The curvature of the energy in N for hard-core bosons on a graph of five sites and seven bonds

The bonds ⟨ij⟩ are 1–2, 1–3, 1–4, 2–5, 3–4, 3–5, 4–5. N bosons, at most one to a site, have H = Σ [V nᵢnⱼ − t(bᵢ†bⱼ + bⱼ†bᵢ)]. With E(N) the lowest eigenvalue, is G = E(N + 1) + E(N − 1) − 2E(N) positive?
  (a) N = 2; t = 1; V = 1
  (b) N = 2; t = 1 on 1–2, 2–5, 3–4 and 2 elsewhere; V = −1 on 3–4, 2 on 1–2, 2–5 and 1 elsewhere

Bounds are rounded outwards (lower ones down, upper ones up). Percentages come from the rounded numbers as printed.

(a) Take N = 1. No off-diagonal element is positive, so by Perron–Frobenius some ground state is nonnegative and has every symmetry. Up to the site permutations (1 5) and (3 4), the amplitudes (with their weights) are ψ₁ on 10000 (2), ψ₂ on 01000 (1), ψ₃ on 00100 (2). The weight w counts the configurations that share an amplitude. H is symmetric for the squared norm Σ wψ², and ⟨H⟩ = Σ wψ(Hψ)/Σ wψ². On the amplitudes, H acts as
  (Hψ)₁ = −ψ₂ − 2ψ₃
  (Hψ)₂ = −2ψ₁
  (Hψ)₃ = −2ψ₁ − ψ₃
For any positive ψ, the lowest level is a weighted average of the entry-by-entry ratios Hψ/ψ, as the overlap of ψ with that nonnegative ground state shows. So the least ratio is a lower bound (Barta), while ⟨H⟩ is an upper bound. ψ = (27, 19, 29) gives Hψ = (−77, −54, −83), with ratios of about −2.85, −2.84, −2.86. The least gives E(1) ≥ −83/29 ≥ −2.8621, and ⟨H⟩ = (−4158 − 1026 − 4814)/(1458 + 361 + 1682) = −9998/3501 ≤ −2.8557.

Take N = 2. The amplitudes (with their weights) are ψ₁ on 11000 (2), ψ₂ on 10100 (4), ψ₃ on 10001 (1), ψ₄ on 01100 (2), ψ₅ on 00110 (1). Now
  (Hψ)₁ = ψ₁ − ψ₃ − 2ψ₄
  (Hψ)₂ = −ψ₃ − ψ₄ − ψ₅
  (Hψ)₃ = −2ψ₁ − 4ψ₂
  (Hψ)₄ = −2ψ₁ − 2ψ₂ − ψ₄
  (Hψ)₅ = −4ψ₂ + ψ₅
ψ = (22, 24, 37, 33, 21) gives Hψ = (−81, −91, −140, −125, −75), with ratios of about −3.68, −3.79, −3.78, −3.79, −3.57. The least gives E(2) ≥ −91/24 ≥ −3.7917, and ⟨H⟩ = (−3564 − 8736 − 5180 − 8250 − 1575)/(968 + 2304 + 1369 + 2178 + 441) = −5461/1452 ≤ −3.7610.

Take N = 3. The amplitudes (with their weights) are ψ₁ on 11100 (4), ψ₂ on 11001 (1), ψ₃ on 10110 (2), ψ₄ on 10101 (2), ψ₅ on 01110 (1). Now
  (Hψ)₁ = ψ₁ − ψ₂ − ψ₄ − ψ₅
  (Hψ)₂ = −4ψ₁ + 2ψ₂
  (Hψ)₃ = 3ψ₃ − 2ψ₄ − ψ₅
  (Hψ)₄ = −2ψ₁ − 2ψ₃ + ψ₄
  (Hψ)₅ = −4ψ₁ − 2ψ₃ + ψ₅
ψ = (22, 20, 14, 21, 34) gives Hψ = (−53, −48, −34, −51, −82), with ratios of about −2.41, −2.4, −2.43, −2.43, −2.41. The least gives E(3) ≥ −17/7 ≥ −2.4286, and ⟨H⟩ = (−4664 − 960 − 952 − 2142 − 2788)/(1936 + 400 + 392 + 882 + 1156) = −5753/2383 ≤ −2.4141.

Hence G ≥ −2.4286 − 2.8621 − 2·(−3.761) = 2.2313 and G ≤ −2.4141 − 2.8557 − 2·(−3.7917) = 2.3136, a range of 3.7% of the uncertified numerical value 2.253. So G > 0, and at any chemical potential μ strictly between −0.8989 and 1.3324, E − μN is lower at N = 2 than at 1 or 3.

(b) Take N = 1. Up to the site permutations (1 5) and (3 4), the amplitudes (with their weights) are ψ₁ on 10000 (2), ψ₂ on 01000 (1), ψ₃ on 00100 (2). Now
  (Hψ)₁ = −ψ₂ − 4ψ₃
  (Hψ)₂ = −2ψ₁
  (Hψ)₃ = −4ψ₁ − ψ₃
ψ = (26, 11, 28) gives Hψ = (−123, −52, −132), with ratios of about −4.73, −4.73, −4.71. The least gives E(1) ≥ −123/26 ≥ −4.7308, and ⟨H⟩ = (−6396 − 572 − 7392)/(1352 + 121 + 1568) ≤ −4.7221.

Take N = 2. The amplitudes (with their weights) are ψ₁ on 11000 (2), ψ₂ on 10100 (4), ψ₃ on 10001 (1), ψ₄ on 01100 (2), ψ₅ on 00110 (1). Now
  (Hψ)₁ = 2ψ₁ − ψ₃ − 4ψ₄
  (Hψ)₂ = −2ψ₃ − ψ₄ − 2ψ₅
  (Hψ)₃ = −2ψ₁ − 8ψ₂
  (Hψ)₄ = −4ψ₁ − 2ψ₂ − ψ₄
  (Hψ)₅ = −8ψ₂ − ψ₅
ψ = (12, 22, 31, 17, 32) gives Hψ = (−75, −143, −200, −109, −208), with ratios of about −6.25, −6.5, −6.45, −6.41, −6.5. The least gives E(2) ≥ −13/2 = −6.5, and ⟨H⟩ = (−1800 − 12584 − 6200 − 3706 − 6656)/(288 + 1936 + 961 + 578 + 1024) ≤ −6.4645.

Take N = 3. The amplitudes (with their weights) are ψ₁ on 11100 (4), ψ₂ on 11001 (1), ψ₃ on 10110 (2), ψ₄ on 10101 (2), ψ₅ on 01110 (1). Now
  (Hψ)₁ = 2ψ₁ − 2ψ₂ − ψ₄ − 2ψ₅
  (Hψ)₂ = −8ψ₁ + 4ψ₂
  (Hψ)₃ = ψ₃ − 4ψ₄ − ψ₅
  (Hψ)₄ = −2ψ₁ − 4ψ₃ + ψ₄
  (Hψ)₅ = −8ψ₁ − 2ψ₃ − ψ₅
ψ = (17, 15, 17, 17, 39) gives Hψ = (−91, −76, −90, −85, −209), with ratios of about −5.35, −5.07, −5.29, −5, −5.36. The least gives E(3) ≥ −209/39 ≥ −5.3590, and ⟨H⟩ = (−6188 − 1140 − 3060 − 2890 − 8151)/(1156 + 225 + 578 + 578 + 1521) ≤ −5.2806.

Hence G ≥ −5.359 − 4.7308 − 2·(−6.4645) = 2.8392 and G ≤ −5.2806 − 4.7221 − 2·(−6.5) = 2.9973, a range of 5.4% of the numerical value 2.925. So G > 0, and at any chemical potential μ strictly between −1.7337 and 1.1055, E − μN is lower at N = 2 than at 1 or 3.